Making a bootstrap see the offset charge of a Cooper-pair box with Josephson energy −6 cos φ + 2 sin 2φ − 0.5 cos 4φ

An island has H = 4(n − g)² + V in units of e²/2C, with V = −6 cos φ + 2 sin 2φ − 0.5 cos 4φ and offset charge g = 0.5. The phase has period 2π, and n = −i d/dφ counts Cooper pairs, with no cut-off. Bound the ground energy E₀.

Bounds, including those on ε and the shift, are rounded outwards (lower ones down, upper ones up). Gaps and percentages come from the printed numbers.

The charging energy is 4n² − 4n + 1. With u = exp(iφ), n − g has the same commutators as n, so squares alone can't prove more than the ground energy at g = 0. But charges are integers, which makes P = n(n − 1) nonnegative.

The bound that ignores the offset is min ε, where ε is the local energy of any exp F at g = 0. Take
  F = 0.66 cos φ − 0.1 sin 2φ + 0.01 cos 4φ
  ∂F = −0.66 sin φ − 0.2 cos 2φ − 0.04 sin 4φ
  ε = −0.9544 − 3.36 cos φ + 0.528 sin φ + 0.8712 cos 2φ + 0.368 sin 2φ − 0.1056 cos 3φ − 0.528 sin 3φ + 0.06 cos 4φ + 0.1056 cos 5φ − 0.032 sin 6φ + 0.0032 cos 8φ
A sum of squares proves ε ≥ −3.8, so E₀ ≥ −3.8. With more harmonics,
  F = 0.94 cos φ − 0.18 sin φ − 0.03 cos 2φ − 0.06 sin 2φ + 0.01 sin 3φ + 0.01 cos 4φ
  ε = −1.873 − 2.0864 cos φ − 0.2136 sin φ + 1.2536 cos 2φ + 0.2312 sin 2φ − 0.4624 cos 3φ − 0.0768 sin 3φ + 0.14 cos 4φ + 0.1416 sin 4φ + 0.1648 cos 5φ − 0.036 sin 5φ − 0.0114 cos 6φ − 0.0192 sin 6φ + 0.0048 sin 7φ + 0.0032 cos 8φ
Now ε ≥ −3.41, so E₀ ≥ −3.41.

Level L imposes ⟨O†O⟩ ≥ 0 on products of up to L of V's exponentials, or up to L − 1 and one charge, and ⟨O†PO⟩ ≥ 0 on products of up to L − 1. The duals are checked exactly. The gap is the distance to the best upper bound, relative to the shift E₀(g) − E₀(0) ≈ 0.0443.

L | free moments | lower bound without P | with P | gap | seconds
1 | 22 | −3.136 | −3.136 | 3.9 | 0.04
2 | 68 | −3.0074 | −2.9649 | 0.041 | 0.4
3 | 116 | −3.00734675 | −2.96306699 | 2.9×10⁻⁶ | 3

A trial state with |n| ≤ 30 gives E₀ ≤ −2.96306686. At g = 0, the last bound without P and a similar trial state put E₀(0) in [−3.00734675, −3.00734672], so the shift lies in [0.04427973, 0.04427989]. At level 2 the heaviest term with P is about 0.86 O†PO, with O ≈ 1 + 0.8i − 0.3u − 0.3iu − 0.4u⁻¹ − 0.2iu⁻¹ + 0.1u⁻², rounded to tenths and without any smaller terms.

kept at level 3 (selected cases) | lower bound | part of the full gain
no P | −3.00735 | 0%
only ⟨P⟩ ≥ 0 | −3.00735 | 0%
⟨O†PO⟩ with up to one exponential | −2.96486 | 96.0%
everything | −2.96307 | 100%

The last optimum without P has ⟨n⟩ = g and ⟨n(n − 1)⟩ = 0.13, so ⟨P⟩ ≥ 0 by itself doesn't exclude it.

As the offset varies:

g | E₀, from level 3 and a trial state
0.1 | [−3.0032137, −3.0032132]
0.2 | [−2.9922999, −2.9922991]
0.3 | [−2.9786197, −2.9786190]
0.4 | [−2.9673935, −2.9673931]